Which operators carry a lower bound: 5 electrons in 4 orbitals of NC···H···CH₂CH₃ with H1 1.76 Å from C2 and 1.13 Å from C4

The reacting complex NC···H···CH₂CH₃, with H1 1.76 Å from C2 and 1.13 Å from C4, in a straight line. We keep 5 electrons in 4 delocalized ROHF/6-31G orbitals of the doublet, named by their main parts, and freeze the other 26. Filled in the mean field: 1 = s(H1) + sp(C4→H1) − sp(N) + sp(C2), 2 = sp(N). Half filled: 3 = sp(C2). Empty: 4 = s(H1) − sp(C4→H1).

Let a_p and b_p remove an up and a down electron from orbital p, and E_pq = a_p†a_q + b_p†b_q. Then H = Σ h_pq E_pq + ½ Σ (pq|rs) (E_pq E_rs − δ_qr E_ps) is defined by these rounded integrals, with h_pq = h_qp and (pq|rs) = (qp|rs) = (rs|pq). Any others are set to zero. That can drop small repulsion integrals. With that and the rounding, this H is only a model of the active space. Energies are in millihartree.
h11 = −1983, h22 = −1985, h33 = −1797, h44 = −1036, h12 = 31, h13 = −82, h14 = −111, h23 = −13, h24 = −51, h34 = 40
(11|11) = 497, (11|22) = 294, (11|33) = 359, (11|44) = 539, (22|22) = 602, (22|33) = 296, (22|44) = 230, (33|33) = 574, (33|44) = 352, (44|44) = 647
(12|12) = 133, (13|13) = 67, (14|14) = 121, (23|23) = 25, (24|24) = 26, (34|34) = 41
(11|12) = 110, (11|13) = −46, (11|14) = 42, (11|23) = −38, (11|24) = 17, (11|34) = 10, (22|12) = −148, (22|13) = −11, (22|14) = 15, (22|23) = 68, (22|24) = 2, (22|34) = −21, (33|12) = 12, (33|13) = 97, (33|14) = 23, (33|23) = −11, (33|24) = 21, (33|34) = −76, (44|12) = 166, (44|13) = −64, (44|14) = 40, (44|23) = −60, (44|24) = 15, (44|34) = 30
(12|13) = −31, (12|14) = 10, (12|23) = −54, (12|24) = 5, (12|34) = 23, (13|14) = 18, (13|23) = 9, (13|24) = 14, (13|34) = −41, (14|23) = 5, (14|24) = 55, (14|34) = −37, (23|34) = −9, (24|34) = −21

E₀ is the lowest energy of this finite-basis H for N↑ = 3 up and N↓ = 2 down electrons. Write u_p = a_p†a_p and d_p = b_p†b_p for the occupations. ⟨H⟩ is linear in the moments, the expectation values of normal-ordered products, which make up the reduced density matrices (RDMs). As H is real, we can take the state to be real, so that a product and its adjoint have the same moment. Minimizing ⟨H⟩ over all values of the moments that meet a chosen set of necessary conditions is a semidefinite program, and gives a lower bound (the variational 2-RDM method, or bootstrap).

The N-representability conditions that we impose are:
- Sum rules: ⟨(N↑ − 3)X⟩ = ⟨(N↓ − 2)X⟩ = 0, where X is 1, a_p†a_q or b_p†b_q.
- Box bounds: a product of occupations has a moment between 0 and 1, and any other moment is within ±0.5.
- ⟨A†A⟩ ≥ 0 for each single operator A that is a product of one or two creators or annihilators.
- The square O†O has ⟨O†O⟩ ≥ 0 for every real combination O of the operators in a chosen basis, so that their moment matrix ⟨A†B⟩ is positive semidefinite. It has a block for each way of changing N↑ and N↓: a†a (with b†b and 1), a†b, b†a, aa, ba, bb, a†a†, a†b†, b†b†, a, b, a† and b†. Complete blocks give the P (pair), Q (hole pair) and G (particle–hole) conditions.

This H is small enough to diagonalize, so we do that first. To make a trial state, we take the main kets of the exact lowest state, and optimize and round their amplitudes. This trial state, which we don't normalize, gives an upper bound. In its kets, pq creates the singlet pair a_p†b_q† + a_q†b_p†, pp creates a_p†b_p†, and a lone p creates a_p†.
ψ = 500|11 22 3⟩ − 34|22 44 3⟩ + 24|13 22 4⟩ + 15|12 44 3⟩ + 12|14 22 3⟩ − 12|22 44 1⟩ + 8|22 33 4⟩ − 7|11 44 3⟩ − 6|11 44 2⟩ + 5|11 22 4⟩ + 4|11 23 4⟩ − 4|11 34 2⟩ − 4|12 33 4⟩
Its energy is U ≈ −6522.574, and its correlation energy, counted from its first ket, is 16.6. The orbitals hold 1.98, 2.00, 1.00 and 0.02 electrons. By the gap we mean U minus the lower bound, and by a gain or loss a rise or fall of the lower bound. We also use E₀ to judge our progress and decide when to stop.

We start with all 137 operators in the basis. The bound is then −6522.680, and the gap is 0.106. Adding the T1 and T2 conditions as well, ⟨O†O + OO†⟩ ≥ 0 for every cubic O, would leave 0.106. The question is which of our operators the bound needs, if we let the gap grow to a limit of about 1.3. Choices are made before rounding, and ties or very near ties are broken arbitrarily. Gains, losses and computed bounds follow from the rounded gaps, so a very small gain or loss shows as zero. Moments, matrix entries, weights and other diagnostics are each rounded from unrounded values, so they can disagree in the last digits, or show as zero when small. Numbers are computed in floating point unless they are called proved. Proved bounds are rounded outwards, and the windows between them come from the printed numbers, as do percentages. By the minimizer we mean the optimal moments, taken near their analytic centre if they aren't unique.

Leaving aside the smallest blocks:
block | operators | gap without it | gap with no other block
a†a | 33 | 0.340 | 1.596
a†b | 16 | 0.109 | 680
b†a | 16 | 0.106 | 1673
aa | 6 | 0.106 | 4601
ba | 16 | 0.106 | 1657
bb | 6 | 0.106 | 4556
a†a† | 6 | 0.106 | 4897
a†b† | 16 | 0.109 | 752
b†b† | 6 | 0.106 | 4556

The dual solution is a certificate: it writes ⟨H⟩ as the bound plus nonnegative terms, such as weighted squares. A term's slack is its value in ψ, so the slacks add up to the gap and show where the bound, or ψ, falls short. In a tight certificate, an operator's square can therefore have a large weight only if the operator nearly annihilates ψ. A certificate's split into squares isn't unique, so squares that we quote in different places can come from different splits.

These are some of the certificate's main squares:
weight | operator | slack
1511 | a2†b4 − 0.15 a1†b4 + 0.03 a3†b4 + 0.03 a3†b3 + … | 0.001
857 | a1†b1† + 0.41 a1†b2† + 0.26 a2†b2† − 0.19 a3†b2† + … | 0.002
609 | a1†b4 − 0.16 a1†b3 + 0.15 a2†b3 − 0.13 a3†b3 + … | 0.002
524 | a1†b1 + 0.51 a1†b2 − 0.31 a4†b3 − 0.12 a3†b1 + … | 0.011
502 | a3†b1† + 0.22 a3†b3† − 0.22 a2†b1† − 0.17 a3†b2† + … | 0.001
178 | b2†b1 − 0.71 d1 − 0.46 d4 + 0.97 + … | 0.005
159 | b2†b4 − 0.93 a3†a4 − 0.7 b1†b4 − 0.63 a2†a4 + … | 0.007
The operator a1†b4 − 2.3 a2†b4 puts an electron into the combination of orbitals φ1 − 2.3φ2 (where φ_p is orbital p), which already holds 1.00 up electrons. So its square averages to only 0.000006 in ψ, against 0.0055 for a1†b4 alone.
Since a1†b1† puts an electron into the nearly full orbital 1, it nearly annihilates ψ, and its square averages to only 0.0048 there.
The operator a1†b3 − 2.3 a2†b3 puts an electron into the combination of orbitals φ1 − 2.3φ2, which already holds 1.00 up electrons. So its square averages to only 0.000069 in ψ, against 0.00032 for a1†b3 alone.

We first remove the whole of blocks b†a, aa, ba, bb, a†a†, a†b†, b†b†, a, b, a† and b†, which leaves a gap of 0.114. We then try removing each operator in turn, and drop u2, a2†a3, u3 and d2, which add little. That leaves a gap of 0.115. From here we remove one operator at a time. Removing an operator is like adding an infinite ε to its diagonal entry in the moment matrix. As ε grows, the bound falls at the rate Z, the operator's diagonal entry in the certificate's Gram matrix. But Z shrinks as other operators take over, at first over the range r = −Z/(dZ/dε). So Zr is a rough guide to the loss. It is usually too low, and far too low if the others can't take over fully. One extra solve gives Z and r for every operator, from the interior-point solver's Hessian on the central path at a barrier weight of gap/200. The first time, we try every removal by solving again. After that we try the four with the least Zr, five at random, and those that lost least when last tried. We take the one that loses least, and the tables show it with a random sample of the others that we tried.

With 45 operators left, the gap is 0.115. We try 45 removals, and show 7.
operator | Z | r | Zr | loss
1 | 639 | 0.000061 | 0.039 | 0.544
a1†a4 | 397 | 0.000042 | 0.017 | 0.055
a3†a4 | 516 | 0.00041 | 0.21 | 0.875
b3†b1 | 1.7 | 0.13 | 0.22 | 0.280
b3†b4 | 43 | 0.00026 | 0.011 | 0.083
b4†b3 | 26 | 0.00012 | 0.003 | 0.006
a3†b4 | 556 | 0.000042 | 0.023 | 0.192
We remove b4†b3, which moves an electron from sp(C2) to s(H1) − sp(C4→H1).

With 44 operators left, the gap is 0.121. We try 9 removals, and show 5.
operator | Z | r | Zr | loss
a3†a1 | 59 | 0.00010 | 0.006 | 0.014
b2†b1 | 74 | 0.000062 | 0.005 | 0.241
b2†b3 | 89 | 0.000062 | 0.006 | 0.012
a2†b1 | 590 | 0.00055 | 0.32 | 1.470
a2†b3 | 802 | 0.00057 | 0.46 | 9.61
We remove b2†b3, which moves an electron from sp(C2) to sp(N).
The new minimizer has ⟨a3†b3†b2a4⟩ = 0.00027 (0.00000 in ψ; coefficient −18 in ⟨H⟩, counting every term with this moment). For A = b2†b3, B = b1†b3, C = a3†a4 and D = b3†b1,
⟨A†A⟩ = ⟨d3⟩ − ⟨d2d3⟩ = 0.000328
⟨A†B⟩ = −⟨d3b1†b2⟩ = 0.000926, ⟨B†B⟩ = ⟨d3⟩ − ⟨d1d3⟩ = 0.00281
⟨A†C⟩ = ⟨a3†b3†b2a4⟩ = 0.000271, ⟨B†C⟩ = ⟨a3†b3†b1a4⟩ = −0.00002, ⟨C†C⟩ = ⟨u4⟩ − ⟨u3u4⟩ = 0.00341
⟨A†D⟩ = 0, ⟨B†D⟩ = 0, ⟨C†D⟩ = ⟨a3†b1†b3a4⟩ = 0.0485, ⟨D†D⟩ = ⟨d1⟩ − ⟨d1d3⟩ = 0.99
So O = A − 0.3B − 0.26C + 0.01D has ⟨O†O⟩ = −0.000041, against 0.00010 in ψ.

With 43 operators left, the gap is 0.133. We try 8 removals.
operator | Z | r | Zr | loss
a1†a4 | 472 | 0.00011 | 0.052 | 0.060
a3†a1 | 59 | 0.00016 | 0.009 | 0.020
a3†a2 | 14 | 0.00061 | 0.009 | 0.021
a3†a4 | 501 | 0.00051 | 0.26 | 1.064
b2†b1 | 114 | 0.00011 | 0.013 | 18.16
d3 | 67 | 0.000082 | 0.005 | 0.012
a2†b2 | 120 | 0.0030 | 0.36 | 31.0
a3†b1 | 194 | 0.00025 | 0.049 | 0.248
We remove d3, which counts the down electrons in sp(C2).

With 42 operators left, the gap is 0.145. We try 16 removals, and show 8.
operator | Z | r | Zr | loss
u1 | 263 | 0.00012 | 0.032 | 0.149
a1†a3 | 54 | 0.00088 | 0.048 | 0.133
a2†a4 | 114 | 0.00015 | 0.017 | 0.159
a3†a2 | 19 | 0.00063 | 0.012 | 0.023
a4†a3 | 0.43 | 0.13 | 0.056 | 0.120
b3†b2 | 0.092 | 0.45 | 0.041 | 0.047
a1†b1 | 216 | 0.00025 | 0.054 | 0.218
a4†b3 | 219 | 0.00080 | 0.18 | 37.4
We remove a3†a2, which moves an electron from sp(N) to sp(C2). That makes the constant matter more: its loss rises from 0.713 to 1.544.

With 41 operators left, the gap is 0.168. We try 15 removals, and show 6.
operator | Z | r | Zr | loss
a2†a4 | 80 | 0.00019 | 0.015 | 0.627
a4†a2 | 0.28 | 0.10 | 0.028 | 0.059
u4 | 74 | 0.00058 | 0.043 | 0.165
b2†b4 | 71 | 0.0013 | 0.092 | 8.58
b3†b2 | 0.11 | 1.0 | 0.11 | 0.141
a4†b4 | 359 | 0.00022 | 0.079 | 7.61
We remove a4†a2, which moves an electron from sp(N) to s(H1) − sp(C4→H1). That makes a4†b1 matter more: its loss rises from 1.323 to 4.11.

With 40 operators left, the gap is 0.227. We try 11 removals, and show 8.
operator | Z | r | Zr | loss
a1†a4 | 343 | 0.00024 | 0.082 | 0.146
a3†a1 | 31 | 0.00058 | 0.018 | 9.02
a4†a1 | 0.13 | 0.15 | 0.020 | 0.033
a4†a3 | 0.19 | 0.19 | 0.036 | 0.072
b3†b1 | 1.8 | 0.52 | 0.94 | 0.905
b4†b1 | 1.7 | 0.027 | 0.046 | 0.220
b4†b2 | 0.47 | 0.20 | 0.094 | 0.316
a3†b3 | 158 | 0.0022 | 0.35 | 72.2
We remove a4†a1. That makes a1†a4 matter more: its loss rises from 0.146 to 0.967.
The new minimizer has ⟨d1d3⟩ = 0.00059 (0.00032 in ψ) and ⟨b1†b2†b4b3⟩ = −0.013 (0.000 in ψ; coefficient 18 in ⟨H⟩). For A = b1†b3, B = a4†a3, C = a4†a1 and D = b4†b2,
⟨A†A⟩ = ⟨d3⟩ − ⟨d1d3⟩ = 0.002797
⟨A†B⟩ = ⟨a3†b1†b3a4⟩ = 0.04932, ⟨B†B⟩ = ⟨u3⟩ − ⟨u3u4⟩ = 0.989
⟨A†C⟩ = ⟨a1†b1†b3a4⟩ = −0.0155, ⟨B†C⟩ = ⟨a1†a3⟩ − ⟨u4a1†a3⟩ = 0.000, ⟨C†C⟩ = ⟨u1⟩ − ⟨u1u4⟩ = 0.99
⟨A†D⟩ = ⟨b1†b2†b4b3⟩ = −0.0125, ⟨B†D⟩ = ⟨a3†b4†b2a4⟩ = 0.000, ⟨C†D⟩ = ⟨a1†b4†b2a4⟩ = 0.00, ⟨D†D⟩ = ⟨d2⟩ − ⟨d2d4⟩ = 0.99
So O = A − 0.05B + 0.016C + 0.01D has ⟨O†O⟩ = −0.000056, against 0.00017 in ψ.

With 39 operators left, the gap is 0.260. We try 18 removals, and show 7.
operator | Z | r | Zr | loss
a1†a2 | 136 | 0.0034 | 0.46 | 0.972
a1†a3 | 85 | 0.0030 | 0.26 | 0.399
a4†a3 | 0.16 | 0.24 | 0.038 | 0.078
u4 | 87 | 0.0013 | 0.11 | 0.369
b1†b2 | 15 | 0.0048 | 0.072 | 0.931
b1†b3 | 65 | 0.0011 | 0.072 | 0.280
b3†b2 | 0.10 | 1.3 | 0.13 | 0.200
We remove a4†a3, which moves an electron from sp(C2) to s(H1) − sp(C4→H1).
The new minimizer has ⟨d1d3⟩ = 0.0011 (0.0003 in ψ) and ⟨a3†b1†b3a4⟩ = 0.0509 (0.0474 in ψ; coefficient −82 in ⟨H⟩). For A = b1†b3, B = a4†a3 and C = b4†b2,
⟨A†A⟩ = ⟨d3⟩ − ⟨d1d3⟩ = 0.00224
⟨A†B⟩ = ⟨a3†b1†b3a4⟩ = 0.0509, ⟨B†B⟩ = ⟨u3⟩ − ⟨u3u4⟩ = 0.99
⟨A†C⟩ = ⟨b1†b2†b4b3⟩ = −0.014, ⟨B†C⟩ = ⟨a3†b4†b2a4⟩ = 0.00, ⟨C†C⟩ = ⟨d2⟩ − ⟨d2d4⟩ = 0.99
So O = A − 0.05B + 0.01C has ⟨O†O⟩ = −0.00056, against 0.00042 in ψ.

With 38 operators left, the gap is 0.338. We try 14 removals, and show 6.
operator | Z | r | Zr | loss
a2†a1 | 230 | 0.0018 | 0.41 | 19.91
a3†a1 | 31 | 0.00082 | 0.025 | 9.04
b1†b2 | 19 | 0.0054 | 0.10 | 2.022
b3†b2 | 0.10 | 1.1 | 0.11 | 0.191
b4†b2 | 0.55 | 0.39 | 0.21 | 0.385
d4 | 478 | 0.0012 | 0.57 | 2.019
We remove b3†b2, which moves an electron from sp(N) to sp(C2).
The new minimizer has ⟨a3†b2†b3a4⟩ = 0.028 (0.016 in ψ; coefficient −18 in ⟨H⟩) and ⟨a3†b1†b3a4⟩ = 0.052 (0.047 in ψ; coefficient −82 in ⟨H⟩). For A = a3†a4, B = a1†a4, C = b3†b1 and D = b3†b2,
⟨A†A⟩ = ⟨u4⟩ − ⟨u3u4⟩ = 0.00375
⟨A†B⟩ = −⟨u4a1†a3⟩ = −0.00303, ⟨B†B⟩ = ⟨u4⟩ − ⟨u1u4⟩ = 0.0061
⟨A†C⟩ = ⟨a3†b1†b3a4⟩ = 0.0520, ⟨B†C⟩ = ⟨a1†b1†b3a4⟩ = −0.015, ⟨C†C⟩ = ⟨d1⟩ − ⟨d1d3⟩ = 0.99
⟨A†D⟩ = ⟨a3†b2†b3a4⟩ = 0.0280, ⟨B†D⟩ = ⟨a1†b2†b3a4⟩ = −0.002, ⟨C†D⟩ = ⟨b1†b2⟩ − ⟨d3b1†b2⟩ = 0.00, ⟨D†D⟩ = ⟨d2⟩ − ⟨d2d3⟩ = 0.99
So O = A + 0.3B − 0.05C − 0.03D has ⟨O†O⟩ = −0.00055, against 0.00034 in ψ.

With 37 operators left, the gap is 0.529. We try 11 removals, and show 7.
operator | Z | r | Zr | loss
a2†a1 | 214 | 0.0035 | 0.75 | 19.96
a3†a1 | 130 | 0.00093 | 0.12 | 9.14
u4 | 102 | 0.0019 | 0.19 | 0.445
b1†b3 | 21 | 0.0039 | 0.082 | 0.183
b4†b1 | 1.9 | 0.11 | 0.21 | 0.351
a4†b1 | 11 | 0.45 | 5.0 | 13.08
a4†b4 | 418 | 0.0015 | 0.63 | 8.34
We remove b1†b3. That makes d1 matter more: its loss rises from 2.71 to 15.62.
The new minimizer has ⟨b1†b2†b4b3⟩ = −0.027 (0.000 in ψ; coefficient 18 in ⟨H⟩) and ⟨d1d3⟩ = 0.0024 (0.0003 in ψ). For A = a1†a4, B = b1†b3, C = b4†b1 and D = b4†b2,
⟨A†A⟩ = ⟨u4⟩ − ⟨u1u4⟩ = 0.0063
⟨A†B⟩ = ⟨a1†b3†b1a4⟩ = −0.00058, ⟨B†B⟩ = ⟨d3⟩ − ⟨d1d3⟩ = 0.0014
⟨A†C⟩ = ⟨a1†b1†b4a4⟩ = −0.0686, ⟨B†C⟩ = 0, ⟨C†C⟩ = ⟨d1⟩ − ⟨d1d4⟩ = 0.99
⟨A†D⟩ = ⟨a1†b2†b4a4⟩ = −0.0311, ⟨B†D⟩ = ⟨b1†b2†b4b3⟩ = −0.027, ⟨C†D⟩ = ⟨b1†b2⟩ − ⟨d4b1†b2⟩ = 0.00, ⟨D†D⟩ = ⟨d2⟩ − ⟨d2d4⟩ = 0.99
So O = A + 0.9B + 0.07C + 0.06D has ⟨O†O⟩ = −0.0014, against 0.0039 in ψ.

With 36 operators left, the gap is 0.712. We try 10 removals, and show 8.
operator | Z | r | Zr | loss
a1†a3 | 67 | 0.0038 | 0.25 | 0.419
a2†a1 | 216 | 0.0041 | 0.89 | 19.98
a3†a1 | 112 | 0.0014 | 0.16 | 9.27
d1 | 51 | 0.0033 | 0.17 | 15.62
b1†b2 | 19 | 0.0041 | 0.078 | 10.92
b4†b2 | 0.45 | 0.39 | 0.18 | 0.266
a1†b2 | 50 | 0.0043 | 0.22 | 75.4
a2†b3 | 812 | 0.0062 | 5.0 | 219.5
We remove b4†b2, which moves an electron from sp(N) to s(H1) − sp(C4→H1). That makes u1 matter more: its loss rises from 0.708 to 1.325.
The new minimizer has ⟨u1u4⟩ = 0.0051 (0.0046 in ψ) and ⟨a1†b1†b4a4⟩ = −0.0687 (−0.0672 in ψ; coefficient 242 in ⟨H⟩). For A = a1†a4, B = b4†b1, C = b4†b2 and D = b3†b1,
⟨A†A⟩ = ⟨u4⟩ − ⟨u1u4⟩ = 0.00582
⟨A†B⟩ = ⟨a1†b1†b4a4⟩ = −0.0687, ⟨B†B⟩ = ⟨d1⟩ − ⟨d1d4⟩ = 0.990
⟨A†C⟩ = ⟨a1†b2†b4a4⟩ = −0.0318, ⟨B†C⟩ = ⟨b1†b2⟩ − ⟨d4b1†b2⟩ = −0.001, ⟨C†C⟩ = ⟨d2⟩ − ⟨d2d4⟩ = 0.99
⟨A†D⟩ = ⟨a1†b1†b3a4⟩ = −0.0187, ⟨B†D⟩ = −⟨d1b3†b4⟩ = −0.003, ⟨C†D⟩ = −⟨b1†b4†b3b2⟩ = 0.00, ⟨D†D⟩ = ⟨d1⟩ − ⟨d1d3⟩ = 0.99
So O = A + 0.07B + 0.03C + 0.02D has ⟨O†O⟩ = −0.00033, against 0.00066 in ψ.

With 35 operators left, the gap is 0.978. We try 11 removals, and show 7.
operator | Z | r | Zr | loss
1 | 507 | 0.0020 | 1.0 | 2.32
a3†a1 | 101 | 0.0013 | 0.13 | 9.25
u4 | 62 | 0.0021 | 0.13 | 0.307
b1†b4 | 79 | 0.0090 | 0.71 | 6.60
b4†b1 | 0.26 | 0.14 | 0.036 | 0.109
a1†b1 | 212 | 0.0065 | 1.4 | 29.8
a2†b4 | 1147 | 0.0070 | 8.0 | 67.5
We remove b4†b1.
The new minimizer has ⟨a1†b2†b1a4⟩ = 0.0031 (0.0007 in ψ; coefficient 20 in ⟨H⟩) and ⟨d2⟩ = 0.993 (0.998 in ψ). For A = a1†a4, B = b1†b2, C = b2†b1 and D = b4†b1,
⟨A†A⟩ = ⟨u4⟩ − ⟨u1u4⟩ = 0.00574
⟨A†B⟩ = ⟨a1†b2†b1a4⟩ = 0.00313, ⟨B†B⟩ = ⟨d2⟩ − ⟨d1d2⟩ = 0.0064
⟨A†C⟩ = ⟨a1†b1†b2a4⟩ = 0.0019, ⟨B†C⟩ = 0, ⟨C†C⟩ = ⟨d1⟩ − ⟨d1d2⟩ = 0.0067
⟨A†D⟩ = ⟨a1†b1†b4a4⟩ = −0.0681, ⟨B†D⟩ = 0, ⟨C†D⟩ = −⟨d1b2†b4⟩ = 0.001, ⟨D†D⟩ = ⟨d1⟩ − ⟨d1d4⟩ = 0.99
So O = A − 0.4B − 0.3C + 0.07D has ⟨O†O⟩ = −0.0010, against 0.0029 in ψ.

Every removal that we try now would take the gap past our limit, so we stop. A check of all the removals shows that the cheapest, of u4, would raise it to 1.546. We end with these 34 operators, for which the bound is −6523.661 and the gap is 1.087:
Complete blocks: a†b
Block a†a: all but u2, a2†a3, a3†a2, u3, a4†a1, a4†a2, a4†a3, b1†b3, d2, b2†b3, b3†b2, d3, b4†b1, b4†b2 and b4†b3

Losses don't add. Two operators that can stand in for each other lose more together than the sum, and two that need each other lose less. We try a random 40 of the 457 pairs that share an orbital or a block. These are the three that lose most relative to the sum, the two that lose least, and three more at random:
A | B | without A | without B | without both
u1 | a1†a4 | 1.738 | 1.715 | 39.7
a2†a4 | a3†a4 | 10.45 | 23.38 | 96.6
a3†a4 | u4 | 23.38 | 0.459 | 93.4
u4 | b3†b4 | 0.459 | 57.2 | 57.5
b1†b2 | a2†b2 | 11.04 | 245.0 | 292.2
b1†b4 | b3†b4 | 7.58 | 57.2 | 59.8
a2†b2 | a4†b1 | 245.0 | 203.9 | 448
a2†b4 | a4†b2 | 114.7 | 113.4 | 202.7

The sum-of-squares certificate for the conditions that we chose, rounded to rational numbers and verified in exact arithmetic, proves E₀ ≥ −6523.662. These are some of its main squares:
weight | operator | slack
1411 | a1†b4 + 0.17 a2†b4 − 0.16 a3†b4 + 0.09 a1†b3 + … | 0.01
1142 | a2†b4 + 0.15 a3†b4 + 0.05 a1†b3 + 0.05 a1†b1 + … | 0.01
690 | a3†b4 − 0.11 a4†b4 − 0.1 a1†b1 + 0.09 a3†b3 + … | 0.02
586 | d4 + 0.73 u1 + 0.51 a1†a2 − 0.86 + … | 0.19
346 | a3†a4 + 0.3 a1†a4 − 0.28 b2†b4 − 0.23 a2†a4 + … | 0.20
69 | a3†a1 + 0.72 a2†a1 + 0.69 u4 − 0.83 + … | 0.04
Since a1†b4 puts an electron into the nearly full orbital 1, it nearly annihilates ψ, and its square averages to only 0.0055 there.

With the trial state, we have proved −6523.662 ≤ E₀ ≤ −6522.574, a window of 1.088, or 6.6% of ψ's correlation energy. Our earlier diagonalization gave E₀ ≈ −6522.681, so the lower bound is off by 0.981 and the upper by 0.107.